A two-dimensional donor in a disc with a magnetic field: hypervirial bounds

In effective atomic units, H = ½(−i∇ + A)² − 2/r acts in the 2D continuum region r < 2, with ψ = 0 at r = 2. The vector potential A_φ = 0.25r describes a uniform field B = 0.5. States go as e^(imφ). Use moments of the density to locate E, the second level with m = −1, and its force on the wall at r = R = 2, meaning −∂E/∂R at fixed potential. Levels are counted within that sector.

Bounds, including intermediate ones, are rounded outwards (lower ones down, upper ones up). Gaps come from the printed numbers.

Here ½(m/r + A_φ)² = 0.5/r² − 0.25 + 0.03125r². With r = 2x and e = 8E, u = √r × (radial function) obeys −u″ + Qu = eu, where Q = (3/4)/x² − 8/x − 2 + x². Let ∫u² dx = 1 and w = u′(1)². For g(0) = 0, the commutator with g∂ + ∂g gives ⟨Dg⟩ = g(1)w, where Dg = ½g‴ + 2(e − Q)g′ − Q′g. So
  g = x: w = 2e + 8⟨1/x⟩ + 4 − 4⟨x²⟩
  g = x²: w = 4e⟨x⟩ − (3/2)⟨1/x⟩ + 24 + 8⟨x⟩ − 6⟨x³⟩
  g = x³: w = 6e⟨x²⟩ + 40⟨x⟩ + 12⟨x²⟩ − 8⟨x⁴⟩
  g = x⁴: w = 8e⟨x³⟩ + (15/2)⟨x⟩ + 56⟨x²⟩ + 16⟨x³⟩ − 10⟨x⁵⟩
  g = x⁵: w = 10e⟨x⁴⟩ + 24⟨x²⟩ + 72⟨x³⟩ + 20⟨x⁴⟩ − 12⟨x⁶⟩
  g = x⁶: w = 12e⟨x⁵⟩ + (105/2)⟨x³⟩ + 88⟨x⁴⟩ + 24⟨x⁵⟩ − 14⟨x⁷⟩
  g = x⁷: w = 14e⟨x⁶⟩ + 96⟨x⁴⟩ + 104⟨x⁵⟩ + 28⟨x⁶⟩ − 16⟨x⁸⟩
  g = x⁸: w = 16e⟨x⁷⟩ + (315/2)⟨x⁵⟩ + 120⟨x⁶⟩ + 32⟨x⁷⟩ − 18⟨x⁹⟩
If Dg > 0 inside and g(1) ≤ 0, the two sides have opposite signs, so no level has that e. Dg is linear in e, so checking two energies excludes all between. The windows below are placed knowing the levels, from local-energy bounds.

g = x − 25x² + 83x³ + 5x⁴ − 351x⁵ + 550x⁶ − 340x⁷ + 77x⁸ has g(1) = 0 and
  x·Dg = e(2x − 100x² + 498x³ + 40x⁴ − 3510x⁵ + 6600x⁶ − 4760x⁷ + 1232x⁸) + 91/2 − 596x + (6315/2)x² − 7152x³ + 3833x⁴ + 8076x⁵ − (20165/2)x⁶ + 3932x⁷ − 5236x⁸ + 5440x⁹ − 1386x¹⁰.
At e = 2 that is 91/2 − 592x + (5915/2)x² − 6156x³ + 3913x⁴ + 1056x⁵ + (6235/2)x⁶ − 5588x⁷ − 2772x⁸ + 5440x⁹ − 1386x¹⁰, which stays above 0.43 on 0 < x < 1, coming closest near x = 0.50.
At e = 9 that is 91/2 − 578x + (4515/2)x² − 2670x³ + 4193x⁴ − 23514x⁵ + (98635/2)x⁶ − 38908x⁷ + 5852x⁸ + 5440x⁹ − 1386x¹⁰, which stays above 0.43 on 0 < x < 1, coming closest near x = 0.18.
This excludes 2 ≤ e ≤ 9.

g = x + 2x² − 183x³ + 1035x⁴ − 2382x⁵ + 2708x⁶ − 1516x⁷ + 335x⁸ has g(1) = 0 and
  x·Dg = e(2x + 8x² − 1098x³ + 8280x⁴ − 23820x⁵ + 32496x⁶ − 21224x⁷ + 5360x⁸) + 5 + 52x + (917/2)x² − 1408x³ − 12786x⁴ + 46592x⁵ − (100519/2)x⁶ + 26336x⁷ − 27192x⁸ + 24256x⁹ − 6030x¹⁰.
At e = 12 that is 5 + 76x + (1109/2)x² − 14584x³ + 86574x⁴ − 239248x⁵ + (679385/2)x⁶ − 228352x⁷ + 37128x⁸ + 24256x⁹ − 6030x¹⁰, which stays above 1.6 on 0 < x < 1, coming closest near x = 0.91.
At e = 16 that is 5 + 84x + (1173/2)x² − 18976x³ + 119694x⁴ − 334528x⁵ + (939353/2)x⁶ − 313248x⁷ + 58568x⁸ + 24256x⁹ − 6030x¹⁰, which stays above 0.87 on 0 < x < 1, coming closest near x = 0.67.
This excludes 12 ≤ e ≤ 16.

Local-energy bounds show that the second level is the only one between e = 16 and 52, with the next Δ ≈ 51.6 higher. For each degree of g, linear programs extend chains of excluded windows inwards from those two values until the steps become small, each aimed part of the way to the known level and checked exactly. On what is left, any g with g(1) = 1 puts w between the extremes of Dg.
degree | new windows | e ≥ | e ≤ | gap/Δ | w ≥ | w ≤ | seconds
4 | 0 | 16 | 52 | 0.70 | – | – | 0.05
6 | 0 | 16 | 52 | 0.70 | – | – | 0.07
8 | 2 | 19 | 52 | 0.64 | – | – | 0.1
10 | 5 | 24 | 52 | 0.54 | – | – | 0.2
12 | 18 | 25.45 | 25.92 | 0.0091 | 76.03 | 76.96 | 0.7
14 | 14 | 25.64 | 25.76 | 0.0023 | 76.42 | 76.63 | 0.7
16 | 7 | 25.674 | 25.746 | 0.0014 | 76.47 | 76.62 | 0.6
The best of these give 3.2092 ≤ E ≤ 3.2183, and the force w/(2R³) = w/16 lies between 4.7793 and 4.7888.

The eigenfunction has e ≈ 25.73, ⟨1/x⟩ ≈ 2.813, ⟨x⟩ ≈ 0.5255 and ⟨x²⟩ ≈ 0.3430 (uncertified), so the first relation reads w ≈ 51.46 + 22.50 + 4.00 − 1.37 ≈ 76.6.